Metropolis dynamics of binary sequences without 101 or 111

Each site of an infinite chain holds 0 or 1. There may be no string 101 and no string 111. A configuration's weight has a factor 2 for each 1. Each site flips at the rate min(1, new weight/old weight). Bound the generator's gap Δ in equilibrium.

All bounds are rounded outwards (lower ones down, upper ones up). The percentage width comes from the printed bounds, as does the percentage after “at least”, which is rounded down.

Minus the generator is H = Σhᵢ, where hᵢ flips site i (the dot), and is a projector times the sum g of its two rates:
context | 0 → 1 | 1 → 0 | g
00·00 00·10 01·00 | 1 | 1/2 | 3/2
Elsewhere its value is forced.
The moves connect all fillings of 3 or more sites, so only constants are invariant.

Path coupling gives Δ ≥ κ if a one-site difference between two copies always heals faster, by κ, than it spreads. It spreads to a neighbour at the difference of that neighbour's two flip rates. The worst contexts, one for each net rate:
context | healing rate | spreading rates at offsets −2,−1,1,2 | net
1000·0001 | 3/2 | 0, 0, 0, 0 | 3/2
0000·0001 | 3/2 | 1, 0, 0, 0 | 1/2
0000·0000 | 3/2 | 1, 0, 0, 1 | −1/2
So it fails.

On 2 free sites (in parentheses) between fixed ones, the nonzero blocks of H are
00(00,01,10,11)00: [[4,−2,−2,0], [−1,3,0,−2], [−1,0,3,−2], [0,−1,−1,2]]/2, eigenvalues 0, 3/2 (×2), 3
00(00,10)01 (and 5 more with this spectrum): [[2,−2], [−1,1]]/2, eigenvalues 0, 3/2

On 3 free sites, the nonzero blocks of H are
00(000,001,010,011,100,110)00: [[6,−2,−2,0,−2,0], [−1,3,0,−2,0,0], [−1,0,5,−2,0,−2], [0,−1,−1,2,0,0], [−1,0,0,0,3,−2], [0,0,−1,0,−1,2]]/2, eigenvalues 0, 1/2, 3/2, 2, 5/2, …
00(000,010,100,110)01 (and 1 more with this spectrum): [[4,−2,−2,0], [−1,3,0,−2], [−1,0,3,−2], [0,−1,−1,2]]/2, eigenvalues 0, 3/2 (×2), 3
00(000,001,100)10 (and 2 more with this spectrum): [[4,−2,−2], [−1,1,0], [−1,0,1]]/2, eigenvalues 0, 1/2, 5/2
00(000,100)11 (and 6 more with this spectrum): [[2,−2], [−1,1]]/2, eigenvalues 0, 3/2

The transfer matrix on 00, 01, 10, 11 is [[1,2,0,0], [0,0,1,2], [1,0,0,0], [0,0,1,0]]. From (x + 1)(x − 2)(x² + 2) = 0 its top eigenvalue is 2, with left vector (1, 1, 1, 1) and right (4, 2, 2, 1). So P(000) = 2/9, P(001) = 2/9, P(010) = 1/9, P(011) = 1/9, P(100) = 2/9, P(110) = 1/9.

Upper bounds. A test function Σₓe^(ikx)uₓ gives Δ ≤ f/S, its Dirichlet form over its variance, per site. Below, [w] is 1 where the string w occurs and 0 elsewhere. For u = [0] at k = π/2, f sums probability × rate × |change|² over one direction of each move that contributes: (1→0) 1/3 × 1/2 × 1. S is the Fourier sum of the covariances at all distances. The best few distinct bounds from each length of string, with k the best multiple of π/2 or π/3 for each u:
u | mean | covariance at distance 0, 1, … | k | S | f | Δ ≤
[0] | 2/3 | 2/9, 0, −1/9 | π/2 | 2/3 | 1/6 | 1/4
[00] | 4/9 | 20/81, 2/81, −7/81 | π/2 | 28/45 | 2/9 | 5/14
[01] | 2/9 | 14/81, −4/81, −4/81 | π/2 | 2/5 | 1/6 | 5/12
[001] | 2/9 | 14/81, −4/81, −4/81 | π/2 | 2/5 | 1/6 | 5/12
[011] | 1/9 | 8/81, −1/81, −1/81 | π/2 | 8/45 | 1/9 | 5/8
[0011] | 1/9 | 8/81, −1/81, −1/81, −1/81 | π/2 | 8/45 | 1/9 | 5/8
Optimizing u on 3, 4, 5, 7, 9 sites (2, 3, 6, 15, 40 parameters, 0.07 s) gives Δ ≤ 1/4, 1/4, 0.219224, 0.219224, 0.219224 at k = π/2.

Lower bounds. Let εₘ be the least nonzero level of m consecutive terms with the worst fixed boundary. Terms more than 2 apart commute, so their products are ≥ 0, and ‖h‖ ≤ 3/2. Squaring the block and adding its translates, as Knabe did, then gives Δ ≥ (mεₘ − 2² × 3/2)/(m − 2), which no length below makes positive. More flexibly, a semidefinite program makes Σᵢⱼhᵢhⱼ/(m − |i − j|) − γΣhᵢ/m + Y⊗1 − 1⊗Y ≥ 0 on the block, where Y acts on the excited states of m − 1 terms, within each class of strings that they connect. Over all translates Y cancels and only distant products are missing, so H² ≥ γH and Δ ≥ γ.
m | largest matrix | εₘ ≥ | that boundary | unknowns in Y | γ | seconds
3 | 6 | 1/2 | 00…00 | 12 | fails (≈ −0.50) | 0.02
4 | 9 | 1/2 | 00…00 | 43 | fails (≈ −0.50) | 0.03
5 | 15 | 0.3891 | 00…00 | 130 | 0.122 | 0.1
6 | 25 | 0.3891 | 00…00 | 371 | 0.122 | 0.1
7 | 40 | 0.3382 | 00…00 | 1020 | 0.219223 | 0.5
8 | 64 | 0.3382 | 00…00 | – | not run | 0.02
9 | 104 | 0.3061 | 00…00 | – | not run | 0.03

What mattered at m = 7. Each version of that inequality is limited by a worst block state (uncertified), whose products at distance 0, 1, … add up to about the best γ, in units of its energy. With Y = 0 it has 17, ≈0, 33, ≈0, 33, ≈0, 17% of its energy on successive terms (averaged over degenerate states), whereas Y forces equal shares.
version | % of its energy in the leading contexts | products by distance | γ
Y = 0 | 00·10: 34, 01·00: 34, 00·00: 32 | 1.500, ≈0, −1.692, ≈0, 0.140, ≈0, ≈0 | none
no products beyond distance 2 | 00·00: 34, 00·10: 33, 01·00: 33 | 1.500, ≈0, −1.647 | none
full | 00·00: 34, 00·10: 33, 01·00: 33 | 1.500, ≈0, −1.417, ≈0, 0.136, ≈0, ≈0 | 0.219223

So 0.219223 ≤ Δ ≤ 0.219224, a width of under 0.001% of the upper bound. The level ε₉ exceeds Δ by at least 39%.